From DQG towards DQG+T1+T2, one inequality at a time: MgNH₂, (5e, 6o)

The model geometry is planar C2v, with these bond lengths in Å: Mg–N 1.90; each N–H 1.02. Angle: H1–N–H2 107°. H is the Coulomb Hamiltonian of 5 electrons in the 6 natural orbitals of a ²A₁ CASSCF/cc-pVDZ solution, with 8 inner orbitals (5 a₁, 1 b₁, 2 b₂) kept full. This finite model is defined by its integrals in double precision, and its lower bounds say nothing about the continuum.

Orbitals (C2v labels; main atomic weights; outer means beyond the valence shells):
1 (b₁): N 2pπ
2 (a₁): σ(Mg–N); N 2p 57%, N 2s 27%
3 (a₁): on Mg; Mg 3s 74%, Mg 3p 20%
4 (b₁): partly outer N p
5 (a₁): σ*(Mg–N); Mg 3p 46%, Mg 3s 10%, non-valence 35%
6 (b₂): σ*(N–H); H 1s 39%, N 2p 29%, non-valence 31%

The determinant Φ with occupations |221000⟩ and unpaired spins up lies at −255.2172 hartree. E is H's lowest doublet eigenvalue, in millihartree (mEh) from there, and −E will be called the correlation energy. Starting from the DQG lower bound, how much does each short violated inequality of type T1 or T2 buy?

Energy bounds are rounded outwards (lower ones down, upper ones up). The gaps and percentages that follow come from the printed numbers.

⟨H⟩ is linear in the one- and two-electron density matrices (the moments), so its minimum under conditions that every state obeys is a lower bound, here certified in interval arithmetic. The minimizing moments are called the optimum. With annihilators a, occupations n = a†a and their total N, ⟨B†B⟩ ≥ 0 for any linear combination B of monomials aa (D), a†a† (Q) or a†a (G). For aaa (T1) or a†aa (T2), the three-electron terms cancel in ⟨B†B + BB†⟩ ≥ 0. With S_z = S = 1/2, the sum rules are ⟨X(N↑ − 3)⟩ = ⟨X(N↓ − 2)⟩ = ⟨XS₊⟩ = 0 for X = 1 or a†a.

Full CI (59 ²A₁ functions) gives a state Ψ with the leading weights |221000⟩ 0.975, |111110⟩ 0.0083, |021200⟩ 0.0071, |201020⟩ 0.0045, |201002⟩ 0.0020, |112100⟩ 0.00091 and occupations 1.975, 1.975, 1.001, 0.025, 0.020, 0.004. Ψ proves E ≤ −47.8086 and is numerically exact, so a lower bound's gap to that is its own slack. DQG gives E ≥ −49.582, a gap of 3.7% of the correlation energy, and DQG+T1+T2 gives E ≥ −47.8977 (0.19%, in 1.7 s). Each step below finds a few monomials that expose a violation in the last optimum, imposes the condition on all their combinations (a small block of its matrix), and minimizes again. Progress is given as a share of the way from DQG to DQG+T1+T2. Moments are uncertified, and those of the DQG optimum include the occupations 1.972, 1.975, 1.001, 0.026, 0.021, 0.006.

Step 1. The optimum violates T1 on orbitals 1 [N 2pπ], 2 [σ(Mg–N)], 4 [partly outer N p] and 5 [σ*(Mg–N)]. Take B₁ = a₅↑a₄↑a₂↓ and B₂ = a₄↓a₄↑a₁↑ (braces are anticommutators).
rounded mean of | Ψ | DQG
{B₁†, B₁} = n₂↓n₄↑n₅↑ + (1−n₂↓)(1−n₄↑)(1−n₅↑) = 1 − n₂↓ − n₄↑ − n₅↑ + n₂↓n₄↑ + n₂↓n₅↑ + n₄↑n₅↑ | 0.0047 | 0.0018
{B₂†, B₂} = n₁↑n₄↑n₄↓ + (1−n₁↑)(1−n₄↑)(1−n₄↓) | 0.0005 | 0.0000
{B₁†, B₂} = [n₄↑ + (1−n₄↑)]a†₂↓a†₅↑a₄↓a₁↑ = a†₂↓a†₅↑a₄↓a₁↑ | 0.0010 | 0.0018
In the last column B₂ has a mean square of about zero, which by Cauchy–Schwarz leaves no room for such a cross term. For B = B₁ − B₂, ⟨B†B + BB†⟩ = 0.0018 + 0.0000 − 2×0.0018 = −0.0018, against 0.0032 in Ψ. Then E ≥ −49.542, up by 0.040, and 2.4% of the way.

Step 2. The optimum violates T2 on orbitals 1 [N 2pπ], 2 [σ(Mg–N)], 4 [partly outer N p] and 5 [σ*(Mg–N)]. Take B₁ = a†₅↑a₄↓a₂↓ and B₂ = a†₂↑a₂↓a₁↓.
rounded mean of | Ψ | after step 1
{B₁†, B₁} = n₂↓n₄↓(1−n₅↑) + (1−n₂↓)(1−n₄↓)n₅↑ = n₅↑ + n₂↓n₄↓ − n₂↓n₅↑ − n₄↓n₅↑ | 0.0127 | 0.0130
{B₂†, B₂} = n₁↓(1−n₂↑)n₂↓ + (1−n₁↓)n₂↑(1−n₂↓) | 0.0024 | 0.0012
{B₁†, B₂} = −[n₂↓ + (1−n₂↓)]a†₂↑a†₄↓a₅↑a₁↓ = −a†₂↑a†₄↓a₅↑a₁↓ | 0.0054 | 0.0057
In the last column the cross term's size exceeds the Cauchy–Schwarz limit √(0.0130×0.0012) = 0.0039. For B = B₁ − 2B₂, ⟨B†B + BB†⟩ = 0.0130 + 4×0.0012 − 4×0.0057 = −0.0050, against 0.0007 in Ψ. Then E ≥ −49.500, up by 0.042, and 4.9% of the way.

Step 3. The optimum violates T2 on orbitals 2 [σ(Mg–N)], 5 [σ*(Mg–N)] and 6 [σ*(N–H)]. Take B₁ = a†₂↑a₆↑a₅↓ and B₂ = a†₆↓a₅↓a₂↓.
rounded mean of | Ψ | after step 2
{B₁†, B₁} = (1−n₂↑)n₅↓n₆↑ + n₂↑(1−n₅↓)(1−n₆↑) = n₂↑ − n₂↑n₅↓ − n₂↑n₆↑ + n₅↓n₆↑ | 0.9838 | 0.9855
{B₂†, B₂} = n₂↓n₅↓(1−n₆↓) + (1−n₂↓)(1−n₅↓)n₆↓ | 0.0027 | 0.0017
{B₁†, B₂} = −[n₅↓ + (1−n₅↓)]a†₆↑a†₆↓a₂↓a₂↑ = −a†₆↑a†₆↓a₂↓a₂↑ | 0.0446 | 0.0512
In the last column the cross term's size exceeds the Cauchy–Schwarz limit √(0.9855×0.0017) = 0.0409. For B = B₁ − 15B₂, ⟨B†B + BB†⟩ = 0.9855 + 225×0.0017 − 30×0.0512 = −0.1680, against 0.2533 in Ψ. Then E ≥ −49.441, up by 0.059, and 8.4% of the way.

Step 4. The optimum violates T2 on orbitals 1 [N 2pπ], 2 [σ(Mg–N)], 4 [partly outer N p], 5 [σ*(Mg–N)] and 6 [σ*(N–H)]. Take B₁ = a†₂↑a₆↓a₄↓, B₂ = a†₆↑a₅↓a₁↓ and B₃ = a†₅↑a₆↓a₁↓, with {B₁†, B₂} = 0.
rounded mean of | Ψ | after step 3
{B₁†, B₁} = (1−n₂↑)n₄↓n₆↓ + n₂↑(1−n₄↓)(1−n₆↓) = n₂↑ − n₂↑n₄↓ − n₂↑n₆↓ + n₄↓n₆↓ | 0.9791 | 0.9799
{B₂†, B₂} = n₁↓n₅↓(1−n₆↑) + (1−n₁↓)(1−n₅↓)n₆↑ | 0.0076 | 0.0076
{B₃†, B₃} = n₁↓(1−n₅↑)n₆↓ + (1−n₁↓)n₅↑(1−n₆↓) | 0.0053 | 0.0032
{B₁†, B₃} = −[n₆↓ + (1−n₆↓)]a†₄↓a†₅↑a₂↑a₁↓ = −a†₄↓a†₅↑a₂↑a₁↓ | 0.0515 | 0.0548
{B₂†, B₃} = −[n₁↓ + (1−n₁↓)]a†₅↑a†₅↓a₆↓a₆↑ = −a†₅↑a†₅↓a₆↓a₆↑ | −0.0033 | −0.0037
For B = B₁ − 5B₂ − 13B₃, the last column gives ⟨B†B + BB†⟩ = 0.9799 + 25×0.0076 + 169×0.0032 − 26×0.0548 − 130×0.0037 = −0.1951, against 0.2968 in Ψ. Then E ≥ −49.357, up by 0.084, and 13% of the way.

Step 5. The optimum violates T1 on orbitals 1 [N 2pπ], 2 [σ(Mg–N)], 4 [partly outer N p] and 5 [σ*(Mg–N)]. Take B₁ = a₅↓a₂↑a₁↑ and B₂ = a₄↑a₁↓a₁↑.
rounded mean of | Ψ | after step 4
{B₁†, B₁} = n₁↑n₂↑n₅↓ + (1−n₁↑)(1−n₂↑)(1−n₅↓) = 1 − n₁↑ − n₂↑ − n₅↓ + n₁↑n₂↑ + n₁↑n₅↓ + n₂↑n₅↓ | 0.0024 | 0.0035
{B₂†, B₂} = n₁↑n₁↓n₄↑ + (1−n₁↑)(1−n₁↓)(1−n₄↑) | 0.0005 | 0.0000
{B₁†, B₂} = [n₁↑ + (1−n₁↑)]a†₂↑a†₅↓a₄↑a₁↓ = a†₂↑a†₅↓a₄↑a₁↓ | 0.0009 | 0.0017
In the last column B₂ has a mean square of about zero, which by Cauchy–Schwarz leaves no room for such a cross term. For B = B₁ − 2B₂, ⟨B†B + BB†⟩ = 0.0035 + 4×0.0000 − 4×0.0017 = −0.0033, against 0.0008 in Ψ. Then E ≥ −49.344, up by 0.013, and 14% of the way.

Step 6. The optimum violates T2 on orbitals 1 [N 2pπ], 2 [σ(Mg–N)], 4 [partly outer N p], 5 [σ*(Mg–N)] and 6 [σ*(N–H)]. Take B₁ = a†₂↓a₆↓a₄↑, B₂ = a†₆↑a₅↑a₁↑ and B₃ = a†₅↓a₆↓a₁↑, with {B₁†, B₂} = 0.
rounded mean of | Ψ | after step 5
{B₁†, B₁} = (1−n₂↓)n₄↑n₆↓ + n₂↓(1−n₄↑)(1−n₆↓) = n₂↓ − n₂↓n₄↑ − n₂↓n₆↓ + n₄↑n₆↓ | 0.9781 | 0.9798
{B₂†, B₂} = n₁↑n₅↑(1−n₆↑) + (1−n₁↑)(1−n₅↑)n₆↑ | 0.0085 | 0.0096
{B₃†, B₃} = n₁↑(1−n₅↓)n₆↓ + (1−n₁↑)n₅↓(1−n₆↓) | 0.0052 | 0.0034
{B₁†, B₃} = −[n₆↓ + (1−n₆↓)]a†₄↑a†₅↓a₂↓a₁↑ = −a†₄↑a†₅↓a₂↓a₁↑ | 0.0522 | 0.0551
{B₂†, B₃} = [n₁↑ + (1−n₁↑)]a†₅↑a†₅↓a₆↓a₆↑ = a†₅↑a†₅↓a₆↓a₆↑ | 0.0033 | 0.0036
For B = B₁ + 5B₂ − 14B₃, the last column gives ⟨B†B + BB†⟩ = 0.9798 + 25×0.0096 + 196×0.0034 − 28×0.0551 − 140×0.0036 = −0.1606, against 0.2862 in Ψ. Then E ≥ −49.323, up by 0.021, and 15% of the way.

Step 7. The optimum violates T2 on orbitals 1 [N 2pπ], 2 [σ(Mg–N)], 4 [partly outer N p] and 5 [σ*(Mg–N)]. Take B₁ = a†₁↓a₄↑a₂↑ and B₂ = a†₂↓a₅↑a₂↑.
rounded mean of | Ψ | after step 6
{B₁†, B₁} = (1−n₁↓)n₂↑n₄↑ + n₁↓(1−n₂↑)(1−n₄↑) = n₁↓ − n₁↓n₂↑ − n₁↓n₄↑ + n₂↑n₄↑ | 0.0144 | 0.0132
{B₂†, B₂} = n₂↑(1−n₂↓)n₅↑ + (1−n₂↑)n₂↓(1−n₅↑) | 0.0012 | 0.0007
{B₁†, B₂} = −[n₂↑ + (1−n₂↑)]a†₂↓a†₄↑a₅↑a₁↓ = −a†₂↓a†₄↑a₅↑a₁↓ | 0.0031 | 0.0039
In the last column the cross term's size exceeds the Cauchy–Schwarz limit √(0.0132×0.0007) = 0.0030. For B = B₁ − 3B₂, ⟨B†B + BB†⟩ = 0.0132 + 9×0.0007 − 6×0.0039 = −0.0039, against 0.0066 in Ψ. Then E ≥ −49.316, up by 0.007, and 16% of the way.

Step 8. The optimum violates T2 on orbitals 1 [N 2pπ], 2 [σ(Mg–N)], 4 [partly outer N p] and 5 [σ*(Mg–N)]. Take B₁ = a†₂↓a₅↑a₁↑ and B₂ = a†₂↓a₄↑a₂↑.
rounded mean of | Ψ | after step 7
{B₁†, B₁} = n₁↑(1−n₂↓)n₅↑ + (1−n₁↑)n₂↓(1−n₅↑) = n₂↓ − n₁↑n₂↓ + n₁↑n₅↑ − n₂↓n₅↑ | 0.01269 | 0.01283
{B₂†, B₂} = n₂↑(1−n₂↓)n₄↑ + (1−n₂↑)n₂↓(1−n₄↑) | 0.00602 | 0.00539
{B₁†, B₂} = [(1−n₂↓) + n₂↓]a†₁↑a†₅↑a₄↑a₂↑ = a†₁↑a†₅↑a₄↑a₂↑ | −0.00848 | −0.00873
In the last column the cross term's size exceeds the Cauchy–Schwarz limit √(0.01283×0.00539) = 0.00832. For B = 2B₁ + 3B₂, ⟨B†B + BB†⟩ = 4×0.01283 + 9×0.00539 − 12×0.00873 = −0.00493, against 0.00318 in Ψ. Then E ≥ −49.306, up by 0.010, and 16% of the way.

Some later steps, taken in the same way:
step | type | the block's lowest eigenvalue | E ≥ | of the way | gap over −E
10 | T1 | −0.00037 | −49.259 | 19% | 3.0%
15 | T2 | −0.00070 | −49.148 | 26% | 2.8%
20 | T2 | −0.00029 | −49.040 | 32% | 2.6%
30 | T2 | −0.00023 | −48.868 | 42% | 2.2%
40 | T1 | −0.000094 | −48.815 | 46% | 2.1%

At step 10, withdrawing the block of step 1, 2, 3, 4, 5, 6, 7 or 8 would cost 0.006, 0.049, 0.018, 0.066, 0.014, 0.029, 0.003 or 0.027 mEh. After step 40, the whole matrices still have an eigenvalue of −0.00065 in T1 and −0.0013 in T2.